The first electron miniband of a nonpolar GaN/AlGaN superlattice with ten layers in 13.5 nm

At zero in-plane momentum, an electron's envelope u(z) has H = −(d/dz) p (d/dz) + V, with p = (38.1/m) meV nm² for a relative mass m. These model layers repeat without end:

layer | material | d (nm) | V (meV) | m
1 | Al0.5Ga0.5N | 0.5 | 850 | 0.26
2 | GaN | 2 | 0 | 0.2
3 | Al0.5Ga0.5N | 1 | 850 | 0.26
4 | GaN | 2 | 0 | 0.2
5 | Al0.25Ga0.75N | 0.5 | 400 | 0.23
6 | GaN | 2 | 0 | 0.2
7 | Al0.5Ga0.5N | 0.5 | 850 | 0.26
8 | GaN | 2 | 0 | 0.2
9 | Al0.25Ga0.75N | 0.5 | 400 | 0.23
10 | Al0.1Ga0.9N | 2.5 | 160 | 0.21

Enclose miniband 1 for all Bloch vectors, in meV.

All bounds are rounded outwards (lower ones down, upper ones up). Widths, gaps and percentages come from the printed bounds.

A free (Neumann) cut lets u jump, so it can only lower the levels. A hard (Dirichlet) one forces u = 0, and can only raise them. Neither leaves any dependence on the Bloch vector. Cutting all ten interfaces leaves boxes with levels V + p(jπ/d)², from j = 0 if free and j = 1 if hard. Here p ≈ 146.538, 190.50, 146.538, 190.50, 165.652, 190.50, 146.538, 190.50, 165.652, 181.43 and pπ²/d² ≈ 5785.1, 470.04, 1446.3, 470.04, 6539.7, 470.04, 5785.1, 470.04, 6539.7, 286.50. Rounded outwards, the free levels start 0, 0 and the hard ones 447, 471.

Cutting through the middles of layers 1, 3, 5, 7 and 9 leaves five wells.

between layers | lowest free levels ≥ | lowest hard levels ≤
1 and 3 | 146.88 | 250.96, 1009.57
3 and 5 | 110.27 | 253.90
5 and 7 | 94.36, 517.13 | 286.59
7 and 9 | 94.36, 517.13 | 286.59
9 and 1 | 215.82 | 352.93

Sorted, these put miniband 1 in [94.36, 250.96] and miniband 2 above 94.36, which doesn't separate them.

Each level is certified by a count. A layer's solution with end values u and w gives ⟨H − E⟩ = a(u² + w²) − 2buw, where q = √(|E − V|/p), a = pq cot qd and b = pq/sin qd (hyperbolic if E < V). Adding these forms gives an exact Schur complement, a cyclic matrix in which neighbouring interfaces couple by −b (the last by +b if u is antiperiodic). So the levels below E number Σ ⌊qd/π⌋, over layers with E > V, plus that matrix's negative pivots (Wittrick–Williams).

By Floquet theory the bottom of miniband 1 is the first periodic level. At E = 109.16, with p and q unrounded in the later columns:

layer | E − V | q | qd | a | b
1 | −740.84 | 2.2485 | 1.124 | 407.2584 | 239.3696
2 | 109.16 | 0.7570 | 1.514 | 8.2050 | 144.4379
3 | −740.84 | 2.2485 | 2.248 | 336.9126 | 70.3458
4 | 109.16 | 0.7570 | 1.514 | 8.2050 | 144.4379
5 | −290.84 | 1.3250 | 0.663 | 378.4161 | 308.2538
6 | 109.16 | 0.7570 | 1.514 | 8.2050 | 144.4379
7 | −740.84 | 2.2485 | 1.124 | 407.2584 | 239.3696
8 | 109.16 | 0.7570 | 1.514 | 8.2050 | 144.4379
9 | −290.84 | 1.3250 | 0.663 | 378.4161 | 308.2538
10 | −50.84 | 0.5294 | 1.323 | 110.6937 | 55.0388

From the interface before layer 1, the diagonal is 517.9521, 415.4634, 345.1176, 345.1176, 386.6211, 386.6211, 415.4634, 415.4634, 386.6211, 489.1098 and the corner entry −55.0388. These rounded entries have pivots 518, 305, 277, 327, 323, 92.3, 189, 113, 202, 0.37, of the same signs as the exact ones, so the count is 0 + 0 = 0 and the bottom is above 109.16.

The top of miniband 1 is the first antiperiodic level. At E = 109.42:

layer | E − V | q | qd | a | b
1 | −740.58 | 2.2481 | 1.124 | 407.2212 | 239.3860
2 | 109.42 | 0.7579 | 1.516 | 7.9538 | 144.5952
3 | −740.58 | 2.2481 | 2.248 | 336.8594 | 70.3618
4 | 109.42 | 0.7579 | 1.516 | 7.9538 | 144.5952
5 | −290.58 | 1.3244 | 0.662 | 378.3751 | 308.2734
6 | 109.42 | 0.7579 | 1.516 | 7.9538 | 144.5952
7 | −740.58 | 2.2481 | 1.124 | 407.2212 | 239.3860
8 | 109.42 | 0.7579 | 1.516 | 7.9538 | 144.5952
9 | −290.58 | 1.3244 | 0.662 | 378.3751 | 308.2734
10 | −50.58 | 0.5280 | 1.320 | 110.5173 | 55.1128

From the interface before layer 1, the diagonal is 517.7385, 415.1750, 344.8132, 344.8132, 386.3289, 386.3289, 415.1750, 415.1750, 386.3289, 488.8924 and the corner entry 55.1128. These rounded entries have pivots 518, 304, 276, 327, 322, 91.5, 187, 108, 193, −0.14, of the same signs as the exact ones, so the count is 0 + 1 = 1 and the top is below 109.42.

Bisecting on the same count gives the levels for each choice of cut:

cut at | bottom ≥ | top ≤ | excess over the last row's width | time
every interface | 0 | 447 | 1.8×10⁵% | –
every barrier | 94.36 | 250.96 | 6.1×10⁴% | 0.4 s
middle of layer 1 only | 109.122 | 109.421 | 17% | 0.2 s on average
middle of layer 2 only | 109.031 | 109.579 | 115% | –
middle of layer 3 only | 107.06 | 111.76 | 1743% | –
middle of layer 4 only | 89.8 | 129.8 | 1.6×10⁴% | –
middle of layer 5 only | 104.7 | 140.6 | 1.4×10⁴% | –
middle of layer 6 only | 93.3 | 149.4 | 2.2×10⁴% | –
middle of layer 7 only | 103.4 | 125.2 | 8449% | –
middle of layer 8 only | 107.18 | 115.54 | 3178% | –
middle of layer 9 only | 99.1 | 112.5 | 5155% | –
middle of layer 10 only | 108.56 | 109.89 | 422% | –
no cut | 109.164 | 109.419 | – | 0.1 s

The free cut in layer 9 loses about 10 at the bottom. Adding γu² just after it and subtracting γu² just before it changes nothing in the uncut crystal, but makes the bound 106.967 at γ = −73, 108.685 at γ = −150 and −197.438 at γ = −290 meV nm. These γ are chosen from the uncut crystal's edge state, as about half, once and twice its p(du/dz)/u ≈ −146 there.

With no cut, the bottom is also at most 109.165 and the top at least 109.418, so the width lies in [0.253, 0.255]. Miniband 2 starts in [150.385, 150.386], so the gap above lies in [40.966, 40.968].